Necessary and sufficient conditions for the well e^(−r) + 10e^(−5r) to bind

In the continuum in three dimensions, H = −∇² − g v(r) (ħ = 1, mass ½), with v(r) = e^(−r) + 10e^(−5r). For angular momenta ℓ = 0, 1, 2, 3, 6, 7 and 8, bound the coupling at which the first bound state appears.

Bounds and their coefficients are rounded outwards (lower bounds down, sufficient couplings up). The table of lower bounds and the errors come from the printed numbers.

With t = ln r and λ = ℓ + ½, a sector binds exactly when some w(t), which stands for √r times the radial function, has ∫(w′² + λ²w²) dt < g∫q w² dt, where q = r²v. Hölder's inequality and the sharp Sobolev inequality on the line then require g^p I(p) ≥ C(2λ)^(2p−1), with I(p) = ∫q^p dt and C = p^p Γ(p)²/((p − 1)^(p−1) Γ(2p)) (Glaser–Martin–Grosse–Thirring). p = 1 is Bargmann's condition.

I(1) = ∫ [r e^(−r) + 10r e^(−5r)] dr = 1 + 2/5 = 7/5 = 1.4, so g ≥ 10λ/7
I(5/4) = ∫ r^(3/2) (e^(−r) + 10e^(−5r))^(5/4) dr ≈ 1.07315, so g ≥ 2.4368λ^(6/5)
I(3/2) = ∫ r²(e^(−r) + 10e^(−5r))^(3/2) dr ≈ 0.837514, so g ≥ 2.8742λ^(4/3)
I(2) = ∫ [r³e^(−2r) + 20r³e^(−6r) + 100r³e^(−10r)] dr = 3/8 + 5/54 + 3/50 = 2849/5400 ≈ 0.527593, so g ≥ 3.1794λ^(3/2)
I(3) = ∫ [r⁵e^(−3r) + 30r⁵e^(−7r) + 300r⁵e^(−11r) + 1000r⁵e^(−15r)] dr = 40/243 + 3600/117649 + 36000/1771561 + 64/6075 ≈ 0.226065, so g ≥ 3.1698λ^(5/3)
I(4) = ∫ [r⁷e^(−4r) + 40r⁷e^(−8r) + 600r⁷e^(−12r) + 4000r⁷e^(−16r) + 10000r⁷e^(−20r)] dr = 315/4096 + 1575/131072 + 875/124416 + 39375/8388608 + 63/32000 ≈ 0.102616, so g ≥ 3.0316λ^(7/4)
I(6) = ∫ [r¹¹e^(−6r) + 60r¹¹e^(−10r) + 1500r¹¹e^(−14r) + 20000r¹¹e^(−18r) + 150000r¹¹e^(−22r) + 600000r¹¹e^(−26r) + 1000000r¹¹e^(−30r)] dr ≈ 0.0232706, so g ≥ 2.7923λ^(11/6)
p → ∞ is Hardy's bound. q peaks at r ≈ 1.97, where dq/dr = −r(r − 2)e^(−r) − 10r(5r − 2)e^(−5r) vanishes, and q ≤ 0.54327 gives g ≥ 1.8407λ².

The resulting lower bounds on g are:
ℓ | p = 1 | 5/4 | 3/2 | 2 | 3 | 4 | 6 | ∞
0 | 0.714 | 1.06 | 1.140 | 1.124 | 0.998 | 0.901 | 0.783 | 0.460
1 | 2.14 | 3.96 | 4.93 | 5.84 | 6.230 | 6.16 | 5.87 | 4.14
2 | 3.57 | 7.31 | 9.75 | 12.5 | 14.59 | 15.06 | 14.98 | 11.5
3 | 5.00 | 10.9 | 15.2 | 20.8 | 25.5 | 27.15 | 27.76 | 22.5
6 | 9.28 | 23.0 | 34.8 | 52.6 | 71.7 | 80.2 | 86.3 | 77.7
7 | 10.7 | 27.3 | 42.1 | 65.3 | 91.0 | 103 | 112.2 | 103
8 | 12.1 | 31.7 | 49.8 | 78.7 | 112 | 128 | 141.2 | 132

As v never rises, the s wave also needs √g ∫√v dr ≥ π/2 (Calogero–Cohn), and ∫√v dr ≈ 2.67134 gives g ≥ 0.34. Martin's s-wave condition is g² ∫v dr ∫r²v dr ≥ 1. Here ∫v dr = 1 + 2 = 3 and ∫r²v dr = 2 + 4/25 = 54/25 = 2.16, so g ≥ 0.39.

Any trial w gives a sufficient coupling, the left side's integral over the right's. Calogero's has a kink at r = R, and the Sobolev optimizers are smooth.
ℓ = 0: √min(r/R, R/r) with R = 1.4 gives 1/0.69655, or 1.44. √sech(ln(r/1.2)) gives (3π/8)/1.00045, or 1.178.
ℓ = 1: min(r/R, R/r)^(3/2) with R = 1.7 gives 3/0.32088, or 9.35. sech²(3 ln(r/1.4)/4) gives (24/5)/0.753949, or 6.367.
ℓ = 2: min(r/R, R/r)^(5/2) with R = 1.9 gives 5/0.20544, or 24.4. sech³(5 ln(r/1.6)/6) gives (64/7)/0.593688, or 15.401.
ℓ = 3: min(r/R, R/r)^(7/2) with R = 1.9 gives 7/0.15040, or 46.6. sech⁵(7 ln(r/1.6)/10) gives (512/33)/0.550767, or 28.18.
ℓ = 6: min(r/R, R/r)^(13/2) with R = 2 gives 13/0.082702, or 157.2. sech⁸(13 ln(r/1.8)/16) gives (32768/935)/0.395553, or 88.60.
ℓ = 7: min(r/R, R/r)^(15/2) with R = 2 gives 15/0.071855, or 209. sech⁸(15 ln(r/1.8)/16) gives (98304/2431)/0.348119, or 116.17.
ℓ = 8: min(r/R, R/r)^(17/2) with R = 2 gives 17/0.063510, or 268. sech⁸(17 ln(r/1.9)/16) gives (32768/715)/0.310698, or 147.51.

A validated node count gives the true thresholds, and relative errors are measured from the middle of its interval. The table has them for the better upper bound and for the best finite p above. Its last columns share out the latter's loss, unless that is negligible, between the two inequalities, in the true state (uncertified).
ℓ | between | upper bound's error | p | its error | Hölder's share | Sobolev's
0 | 1.1654 and 1.1655 | 1.1% | 3/2 | 2.2% | 68% | 32%
1 | 6.3297 and 6.3298 | 0.59% | 3 | 1.6% | 73% | 27%
2 | 15.3051 and 15.3052 | 0.63% | 4 | 1.6% | 69% | 31%
3 | 28.038 and 28.039 | 0.50% | 6 | 0.99% | 70% | 30%
6 | 88.461 and 88.462 | 0.16% | 6 | 2.4% | 70% | 30%
7 | 115.972 and 115.973 | 0.17% | 6 | 3.3% | 68% | 32%
8 | 147.164 and 147.165 | 0.23% | 6 | 4.1% | 67% | 33%